Relaxation rate of a birth–death process with self-repressed production

A count n = 0, 1, 2, … rises by one at rate b(n) = n + 40/(n + 2) (division + self-repressed production) and falls by one at rate d(n) = 0.05n(n − 1)(n − 2) + min(n, 3) (three-body loss + service). Bound the generator's gap Δ, with no cut-off on n.

Bounds are rounded outwards (lower ones down, upper ones up), and the constant B in Hardy's inequality is rounded up. Percentages come from the printed bounds.

For any observable f, the differences f(n+1) − f(n) decay under a tridiagonal matrix whose row n is −d(n), a(n) = b(n) + d(n+1), −b(n+1). Constants drop out, so its lowest level is Δ. A positive trial vector with successive ratios v(n) gives Chen's Barta-type bound Δ ≥ inf κ(n), κ = a(n) − d(n)/v(n−1) − b(n+1)v(n).
With v = 1, κ = (3n⁴ + 12n³ − 17n² − 118n + 680)/[20(n + 2)(n + 3)] for n ≥ 3, and runs 20/3, 10/3, 2.3, 37/30, 1.75, 19/7, …. Its least value is at n = 3, so Δ ≥ 37/30.

From π(n+1)/π(n) = b(n)/d(n+1), the equilibrium π runs 0.000084, 0.0017, 0.0120, 0.0438, 0.1146, 0.2038, 0.2426, 0.1977, 0.1143, 0.0486, 0.0158, 0.0040, …, with median 6. Hardy's inequality gives Δ ≥ 1/(4B), where B is the largest product of a tail's probability and the resistance Σ1/(πb) between it and the median. From the unrounded π, the largest on each side are 0.1722 × 1.276 for n ≤ 4 and 0.1836 × 0.8166 for n ≥ 8. So Δ ≥ 1/(4 × 0.22) ≥ 1.13.

To force κ ≥ x, take p(n) = b(n+1)v(n) from the pivots p(n) = a(n) − x − b(n)d(n)/p(n−1):
n | b | d | a | p at x = 3.5, rounded down | at 3.51, up
0 | 20 | 0 | 21 | 17.5 | 17.49
1 | 43/3 | 1 | 49/3 | 12.01 | 12.01
2 | 12 | 2 | 15.3 | 9.801 | 9.792
3 | 11 | 3.3 | 15.2 | 7.996 | 7.983
4 | 32/3 | 4.2 | 50/3 | 7.563 | 7.545
5 | 75/7 | 6 | 138/7 | 7.714 | 7.684
6 | 11 | 9 | 24.5 | 8.166 | 8.107
7 | 103/9 | 13.5 | 1406/45 | 8.824 | 8.677
8 | 12 | 19.8 | 40.2 | 9.773 | 9.308
9 | 139/11 | 28.2 | 568/11 | 11.67 | 9.843
10 | 40/3 | 39 | 395/6 | 17.77 | 9.494
11 | 183/13 | 52.5 | 1080/13 | – | 1.725
12 | 104/7 | 69 | 3628/35 | – | −494.1
As p(10) ≥ b(11), continue with v = 1. Then κ(11 + j) − 3.5 ≥ (3j⁴ + 144j³ + 2487j² + 17946j + 44480)/[20(j + 13)(j + 14)] ≥ 0, so Δ ≥ 3.5. The pivot −494.1 shows that a finite block has a level at or below 3.51, so Δ ≤ 3.51.

The same two tests, with x optimized:
pivots kept | tail v | Δ ≥ | Δ ≤ | width over the best upper bound | seconds
2 | 1 | 1.23 | 14.3 | 373% | 0.1
4 | 1 | 1.52 | 7.50 | 170% | 0.1
6 | 1 | 2.20 | 4.83 | 75% | 0.1
8 | 1 | 3.23 | 3.82 | 17% | 0.1
10 | 1 | 3.490 | 3.543 | 1.5% | 0.1
12 | 1 | 3.50790 | 3.5099 | 0.057% | 0.08
14 | 1 | 3.50839 | 3.50844 | 0.0014% | 0.1

So 3.50839 ≤ Δ ≤ 3.50844, a width of 0.0014% of the upper bound. Hardy reaches 32% of that bound, and v = 1 reaches 35%. The test function n has ⟨b⟩/Var n ≈ 11.3/2.77, about 1.16 times that bound (uncertified).